Quantum bond vibrations in a C₂₀H₁₄ skeleton with one six-membered ring, two seven-membered rings and one eight-membered ring

In a Su–Schrieffer–Heeger model without Coulomb terms, 20 π electrons in all, each of spin ½, move on 20 carbon atoms, bonded along 1–2–3–4–5–6–7–1, 3–20–19–13–14–15–16–17–18–11–12–13, 4–12, 5–8–9–10–11. The one-electron matrix h has −t on each of the 23 bonds, and each t is the coordinate of its own untruncated oscillator, with the potential (t − 1)²/κ and the quantum ω. In units of an unstrained bond's hopping, κ = 0.6 and ω = 0.1. Enclose the ground energy E, counted from the free oscillators' zero-point energy.

Bounds are rounded outwards (lower ones down, upper ones up), and both terms of a bond's energy are rounded so as to lower it. The tables' gaps come from the printed numbers.

At t = 1, det(x + h) = x²⁰ − 23x¹⁸ + 221x¹⁶ − 1159x¹⁴ − 4x¹³ + 3629x¹² + 50x¹¹ − 6958x¹⁰ − 240x⁹ + 8033x⁸ + 552x⁷ − 5240x⁶ − 614x⁵ + 1666x⁴ + 284x³ − 178x² − 28x + 4. The occupied Hückel levels are −2.499, −2.026, −1.880, −1.637, −1.533, −1.293, −1.225, −0.927, −0.368, −0.097, which before rounding give −26.967. A Lewis structure that doubles 1–2, 3–20, 4–12, 5–8, 6–7, 9–10, 11–18, 13–19, 14–15, 16–17, at t = 1.6, gives E ≤ −10·2.6 = −26.

At any geometry the electrons' energy is at least −tr|X|, with X = h − μ, and tr|X| ≤ tr(A + XA⁻¹X)/2 for every matrix A > 0. That is quadratic in the t's, so H lies above a set of softened harmonic oscillators. For μ = 0 and a diagonal A, each atom adds −A/2. A bond gains −ct², with c the mean of 1/A on its two atoms, and its ground energy is −c/(1 − κc) + (ω/2)(√(1 − κc) − 1).
A = 2.1, as in McClelland's bound, gives E ≥ −20·1.05 − 23(0.6667 + 0.0078) = −36.5135. Better, take A = 2 on the 14 atoms with two bonds and 2.4 on the six atoms with three bonds:
ten bonds of type 2–2: c = 1/2, 1 − κc = 7/10, energy −0.7143 − 0.0082
eight bonds of type 2–3: c = 11/24, 1 − κc = 29/40, energy −0.6322 − 0.0075
five bonds of type 3–3: c = 5/12, 1 − κc = 3/4, energy −0.5556 − 0.0067
So E ≥ −(14·2 + 6·2.4)/2 − 10·0.7225 − 8·0.6397 − 5·0.5623 = −36.3541.

From above, relaxing the bonds to t = 1 + κp, with p the bond order, moves the levels to −3.32, −2.73, −2.57, −2.25, −2.08, −1.72, −1.68, −1.31, −0.53, −0.19, at an elastic cost of 4.913. From the unrounded levels, that determinant gives E ≤ −31.836, and mixing in states with one phonon and one electron–hole pair gives E ≤ −31.911 (30 ms). The unrounded levels' HOMO–LUMO gap goes from 0.414 to 0.654. The tables give upper minus lower bound relative to the upper bound's gain over Hückel, here 4.944. The choice A = |X|, with μ at the Fermi level, makes the inequality exact at one geometry. At the relaxed one its diagonal is 1.79, 1.72, 2.08, 2.03, 2.04, 1.74, 1.77, 1.71, 1.80, 1.71, 2.05, 2.00, 2.08, 1.69, 1.79, 1.71, 1.79, 1.67, 1.79, 1.79. The first two rows are worked above, and each later bound is a separate certificate with a full matrix A.
A | E ≥ | gap
a number | −36.5135 | 93%
by number of bonds | −36.3541 | 90%
|X| with every t ≈ 1.35 | no bound: the oscillators are unstable | undefined
|X| at the relaxed geometry | −32.223 | 6.3%
optimized (30 ms) | −32.198 | 5.8%

At the relaxed geometry the comparison potential touches the true one and is convex, so for classical nuclei that geometry is the global minimum (to 10⁻⁶ in energy). The optimized A leaves frequencies of 0.43 to 0.86 times ω. Against the determinant it loses 0.362, 5.1% of that in the potential's minimum and 94.9% in zero-point energy, while the phonon admixture gains 0.075. Uncertified:
bonds | Hückel p | relaxed t | mean t in the lower bound
1–2 | 0.69 | 1.45 | 1.44
1–7 | 0.60 | 1.32 | 1.32
2–3 | 0.54 | 1.30 | 1.30
3–4 | 0.47 | 1.29 | 1.29
3–20, 13–19 | 0.58 | 1.36 | 1.35
4–5 | 0.45 | 1.25 | 1.25
4–12 | 0.62 | 1.38 | 1.37
5–6 | 0.56 | 1.31 | 1.31
5–8 | 0.57 | 1.37 | 1.36
6–7 | 0.69 | 1.44 | 1.43
8–9 | 0.66 | 1.37 | 1.38
9–10 | 0.63 | 1.41 | 1.39
10–11 | 0.61 | 1.34 | 1.35
11–12 | 0.37 | 1.19 | 1.21
11–18 | 0.59 | 1.39 | 1.36
12–13 | 0.53 | 1.33 | 1.32
13–14 | 0.48 | 1.25 | 1.27
14–15 | 0.71 | 1.47 | 1.44
15–16 | 0.57 | 1.30 | 1.32
16–17 | 0.66 | 1.44 | 1.41
17–18 | 0.62 | 1.33 | 1.36
19–20 | 0.70 | 1.41 | 1.42

one change | range of relaxed t | E ≥, relaxed A | E ≥, optimized A | E ≤ | gap
ω = 0.03 | as above | −31.952 | −31.950 | −31.860 | 1.8%
ω = 0.3 | as above | −32.994 | −32.839 | −32.035 | 16%
ω = 0.5 | as above | −33.766 | −33.417 | −32.136 | 25%
ω = 1 | as above | −35.695 | −34.718 | −32.332 | 44%
κ = 0.1 | 1.04 to 1.07 | −27.848 | −27.846 | −27.791 | 6.7%
κ = 0.2 | 1.07 to 1.15 | −28.725 | −28.721 | −28.614 | 6.5%
κ = 0.3 | 1.10 to 1.22 | −29.600 | −29.592 | −29.437 | 6.3%
κ = 1.2 | 1.32 to 2.07 | unstable | −37.447 | −36.974 | 4.7%
κ = 1.5 | 1.38 to 2.37 | unstable | −40.125 | −39.596 | 4.2%